Moment hierarchy for a compass–Heisenberg-type model on an eight-coordinated tetragonal net, K = (−1, −1), J = 1

Spins 1/2 with Pauli matrices σ = (X, Y, Z) sit on an infinite eight-coordinated tetragonal net. Its 3D cell has two sites (A1, A2), and A2(−1,0,−1) is A2 shifted by (−1,0,−1) cells. Each cell's eight bonds form two symmetry classes:
class 1, K₁ = −1: x-bonds A1–A2, A1–A2(−1,0,−1), A1–A2(0,1,−1), A1–A2(−1,1,1) (making separate nets)
class 2, K₂ = −1: y-bonds A1–A1(1,0,0), A1–A1(1,0,−1); z-bonds A2–A2(0,1,0), A2–A2(0,1,1) (making sheets)
H = Σ K σᵞᵢσᵞⱼ + J Σ σᵢ·σⱼ counts each bond once, with J = 1. Here γ is the bond's own axis. Bound the ground-state energy per site, e.

Bounds and proved ranges are rounded outwards (lower ends down, upper ends up). Gaps and percentages come from the printed numbers.

Let k₁, k₂ be the means of ⟨σᵞσᵞ⟩ over each class and c₁, c₂ those of ⟨σ·σ⟩ over each class. Then e = −2k₁ − 2k₂ + 2c₁ + 2c₂. A symmetry that permutes the bonds' axes permutes X, Y and Z with them, by a rotation that includes time reversal if the permutation is odd. One bond is diagonal in Bell states, with levels −2, 2, 0, 0. Term by term, e ≥ −4 × 2 = −8.0000.

Any state bounds e from above. These repeat a unit along the given cell vectors, perhaps with commuting or disjoint gates on top, so that interval arithmetic can evaluate them on the infinite lattice.
optimized unit | repeated by | e ≤
ten unentangled spins | (1,1,0) (1,0,−3) (1,−1,−1) | −2.5442
ten spins with 40 commuting gates exp(−iθSᶻSᶻ), one a bond, in local axes | (1,1,0) (1,0,−3) (1,−1,−1) | −2.8030
one 10-site cluster | (1,1,0) (1,0,−3) (1,−1,−1) | −2.6643
one 10-site cluster joined by two 4-site and one 2-site gate | (1,1,0) (1,0,−3) (1,−1,−1) | −2.7306

The matrix ⟨P†Q⟩ over any list of operators is positive semidefinite in every state. A ground state averaged over symmetries keeps its energy, so entries can be equated under translations and 8 point operations, and many vanish or coincide by spin symmetries and time reversal. Optimizing over the remaining entries, or moments, is a semidefinite program, whose dual certificate is verified in interval arithmetic. The list is centred on A1, with 1 included, and reach is the sum of an operator's sites' distances from the centre, in bonds. For example, with A1, A2, A1(1,0,0), A2(−1,0,−1) as sites 0 to 3, the matrix's real part includes
P \ Q | X₀ | X₁ | X₂ | iZ₀Y₂ | iZ₀Y₃
X₀ | 1 | k₁ | ⟨X₀X₂⟩ | k₂ | ⟨Y₀Y₃⟩
X₁ | k₁ | 1 | ⟨X₁X₂⟩ | 0 | 0
X₂ | ⟨X₀X₂⟩ | ⟨X₁X₂⟩ | 1 | −⟨Z₀Z₂⟩ | 0
iZ₀Y₂ | k₂ | 0 | −⟨Z₀Z₂⟩ | 1 | ⟨Y₂Y₃⟩
iZ₀Y₃ | ⟨Y₀Y₃⟩ | 0 | 0 | ⟨Y₂Y₃⟩ | 1

rung | operators added (how many) | moments | e ≥ | relative gap to −2.8030 | uncertified k₁, k₂, c₁, c₂ | seconds
1 | X, Y, Z to reach 1 (27); H's own bond strings to reach 1 (24) | 33 | −4.0502 | 44% | −0.23, −0.41, −1.27, −1.40 | <0.1
2 | X, Y, Z to reach 3 (537) | 613 | −3.8459 | 37% | −0.19, −0.39, −1.24, −1.27 | 2
3 | other Pauli strings on bonds to reach 1 (48) | 613 | −3.1524 | 12% | −0.12, −0.31, −1.05, −0.97 | 2
4 | H's own bond strings to reach 4 (264) | 3685 | −3.1524 | 12% | −0.12, −0.31, −1.05, −0.97 | 21

Starting from rung 3's −3.1524, each group of operators is either dropped or extended by one shell:
operators | e ≥ if dropped | next reach (how many) | moments | e ≥ if extended
X, Y, Z | −4.0502 | not run | – | –
H's own bond strings | −3.1524 | 3 (192) | 2857 | −3.1524
other Pauli strings on bonds | −3.8459 | not run | – | –
Dropping X, Y, Z costs most, 0.8978 or 257% of that rung's gap.

Rung 3 raises the −8.0000 found by hand to −3.1524, with a separate certificate that isn't printed. So −3.1524 ≤ e ≤ −2.8030, which is 0.2588 to 0.6082 below the unentangled state's −2.5442. Minimizing and maximizing a mean under rung 3 and e ≤ −2.8030 bounds it too.
symmetry-averaged mean | rung 4, uncertified | best trial state | proved range
k₁ | −0.121 | −0.083 | −0.491 to 0.257
k₂ | −0.314 | −0.322 | −0.522 to 0.041
c₁ | −1.046 | −0.852 | not run
c₂ | −0.965 | −0.954 | −1.331 to −0.360

At other values of J, rung 3 and a state with commuting gates, its repeating unit and angles chosen afresh for each row, give these bounds, beside the rung's uncertified means:
J | e ≥ | e ≤ | relative gap | k₁ | k₂ | c₁ | c₂
0.25 | −1.8867 | −1.7422 | 8.3% | 0.79 | 0.29 | 0.70 | −0.13
0.5 | −1.6974 | −1.4766 | 15% | 0.76 | 0.13 | 0.64 | −0.55
0.75 | −2.1802 | −1.9399 | 12% | −0.02 | −0.25 | −0.88 | −0.94
1.25 | −4.1727 | −3.7155 | 12% | −0.16 | −0.33 | −1.09 | −0.98
1.5 | −5.2111 | −4.6391 | 12% | −0.19 | −0.34 | −1.11 | −0.98
2 | −7.3147 | −6.5009 | 13% | −0.22 | −0.35 | −1.12 | −0.99